The one-electron bond of charges 0.4 and 0.32, over all distances

In atomic units and in the continuum, h = −∇²/2 − 0.4/r₁ − 0.32/r₂ has the ground-state energy ε when its centres are fixed R apart. Bound E, the least value of ε + 0.128/R.

Final and intermediate bounds are rounded outwards (lower ones down, upper ones up), with their coefficients and those of P rounded in the safe direction. The gap comes from the printed bounds.

1. Local energies at a few distances. Put ξ = (r₁ + r₂)/R, η = (r₂ − r₁)/R, x = (1 − η)/2 and ψ = (ξ + c)^σ·e^(βη − pξ)P(x), with σ = 0.72R/(2p) − 1. Then hψ/ψ + 2p²/R² = (GP/P − f)/(2r₁r₂), where y = 1/(ξ + c),
f = σ[2pc + σ + 1 − 2(p(c² − 1) + cσ)y + (σ − 1)(c² − 1)y²] and GP = x(1 − x)(4(p² − β²)P + 4βP′ − P″) + (1 − 2x)((2β − 0.08R)P − P′).
By Barta's inequality, P > 0 and GP ≥ P·max f prove that h is at least −2p²/R². P comes from the power series, and a polynomial is nonnegative on [0, 1] if its coefficients' running sums are.
R = 1.5, p = 0.504: σ = 1.08/1.008 − 1 ≈ 0.071429, and c = 0.95 gives f ≤ 0.1450 − 0.0026y + 0.0065y² ≤ 0.1454 for 0 < y ≤ 1/1.95. With β = 0.1, P = 1 − 0.07x + 0.16x² has GP − 0.1454P = 0.0046 + 0.012642x + 0.07234752x² + 0.07089472x³ − 0.15617024x⁴ ≥ 0. So R²ε ≥ −0.508032.
R = 1.8, p = 0.593: σ = 1.296/1.186 − 1 ≈ 0.092749, and c = 0.95 gives f ≤ 0.2059 − 0.0056y + 0.0083y² ≤ 0.2059 for 0 < y ≤ 1/1.95. With β = 0.1, P = 1 − 0.15x + 0.22x² has GP − 0.2059P = 0.0001 + 0.037081x − 0.0317634x² + 0.30500052x³ − 0.30065112x⁴ ≥ 0. So R²ε ≥ −0.703298.
R = 2.4, p = 0.757: σ = 1.728/1.514 − 1 ≈ 0.14135, and c = 0.93 gives f ≤ 0.3604 − 0.0082y + 0.0164y² ≤ 0.3606 for 0 < y ≤ 1/1.93. With β = 0.2, P = 1 − 0.153x + 0.327x² + 0.018x³ + 0.039x⁴ has GP − 0.3606P = 0.0004 + 0.0031438x + 0.000925812x² − 0.00332472x³ + 0.189312036x⁴ − 0.096247884x⁵ − 0.083155644x⁶ ≥ 0. So R²ε ≥ −1.146098.
R = 3.1, p = 0.939: σ = 2.232/1.878 − 1 ≈ 0.18850, and c = 0.92 gives f ≤ 0.5498 − 0.0110y + 0.0235y² ≤ 0.5505 for 0 < y ≤ 1/1.92. With β = 0.2, P = 1 − 0.399x + 0.526x² − 0.054x³ + 0.085x⁴ has GP − 0.5505P = 0.0005 + 0.0006855x + 0.004214284x² − 0.0032173x³ + 0.13135078x⁴ + 0.170156876x⁵ − 0.28618514x⁶ ≥ 0. So R²ε ≥ −1.763442.
R = 4.1, p = 1.19: σ = 2.952/2.38 − 1 ≈ 0.24034, and c = 0.9 gives f ≤ 0.813 + 0.005y + 0.035y² ≤ 0.826 for 0 < y ≤ 1/1.9. With β = 0.3, P = 1 − 0.56x + 0.82x² − 0.1x³ + 0.21x⁴ has GP − 0.826P = 0.006 − 0.00136x + 0.035496x² + 0.041392x³ + 0.626012x⁴ + 0.522124x⁵ − 1.113924x⁶ ≥ 0. So R²ε ≥ −2.8322.
R = 5.5, p = 1.49: σ = 3.96/2.98 − 1 ≈ 0.32886, and c = 0.9 gives f ≤ 1.320 − 0.008y + 0.042y² ≤ 1.328 for 0 < y ≤ 1/1.9. With β = 0.4, P = 1 − 0.968x + 1.243x² − 0.416x³ + 0.422x⁴ − 0.026x⁵ + 0.082x⁶ has GP − 1.328P = 0.000624x + 0.0050288x² + 0.0088524x³ + 0.0078004x⁴ − 0.0140168x⁵ + 0.6868448x⁶ + 0.0437232x⁷ − 0.6757128x⁸ ≥ 0. So R²ε ≥ −4.4402.

2. Between them. R²ε is concave, since in units of R the operator R²h is linear in R. So it lies above its chords, and for U = ε + 0.128/R:
R ≤ 1.2: the united atom gives R²ε ≥ −0.2592R², and U ≥ −0.1526.
1.2 to 1.5: R²ε ≥ 0.1659 − 0.4493R, so U ≥ 0.1659/R² − 0.3213/R ≥ −0.1526, with the minimum at R = 1.2.
1.5 to 1.8: R²ε ≥ 0.4683 − 0.6509R, so U ≥ 0.4683/R² − 0.5229/R ≥ −0.1460, with the minimum at R ≈ 1.79.
1.8 to 2.4: R²ε ≥ 0.6251 − 0.738R, so U ≥ 0.6251/R² − 0.61/R ≥ −0.1489, with the minimum at R ≈ 2.05.
2.4 to 3.1: R²ε ≥ 0.9707 − 0.8820R, so U ≥ 0.9707/R² − 0.754/R ≥ −0.1465, with the minimum at R ≈ 2.57.
3.1 to 4.1: R²ε ≥ 1.5498 − 1.0688R, so U ≥ 1.5498/R² − 0.9408/R ≥ −0.1428, with the minimum at R ≈ 3.29.
4.1 to 5.5: R²ε ≥ 1.8770 − 1.1486R, so U ≥ 1.8770/R² − 1.0206/R ≥ −0.1373, with the minimum at R = 4.1.
R ≥ 5.5: ε rises with R (Lieb and Simon), so U ≥ −4.4402/5.5² ≥ −0.1468.
The least of these gives E ≥ −0.1526.

3. A trial state at R = 2.3. Take e^(−0.69ξ)Y with Y = 1 + 0.1η + 0.1η². The volume element is (ξ² − η²)dξ dη. So for charges Z₁ and Z₂ and a decay rate w in ξ, ⟨h⟩ = 2⟨w²(ξ² − 1) + (1 − η²)Y′²/Y² − R(Z₁ + Z₂)ξ − R(Z₁ − Z₂)η⟩/(R²⟨ξ² − η²⟩), with separate averages over ξ and η. The weight e^(−1.38ξ) on ξ > 1 gives ⟨ξ⟩ = 119/69 and ⟨ξ²⟩ = 16661/4761. Also
Y² = 1 + 0.2η + 0.21η² + 0.02η³ + 0.01η⁴ and (1 − η²)Y′² = 0.01 + 0.04η + 0.03η² − 0.04η³ − 0.04η⁴.
The weight Y² has mean 1.072 on |η| < 1, and gives ⟨η⟩ = 53/804, ⟨η²⟩ = 989/2814 and ⟨(1 − η²)Y′²/Y²⟩ = 3/268. So
⟨h⟩ ≈ 2(0.69²·2.4995 + 0.011194 − 1.656·1.7246 − 0.184·0.065920)/(2.3²(3.4995 − 0.35146)), and ⟨h⟩ ≤ −0.2001. Hence E ≤ −0.2001 + 0.128/2.3 ≤ −0.1444.

Result: −0.1526 ≤ E ≤ −0.1444. The gap is 12.7% of the trial state's bond energy, 0.0644. Numerical separation gives −0.1446 (uncertified), 0.008 above the lower bound and 0.0002 below the upper. Against the separated limit −0.08, the bond is worth between 0.0644 and 0.0726. The weakest stretches start at R = 0 and 1.2.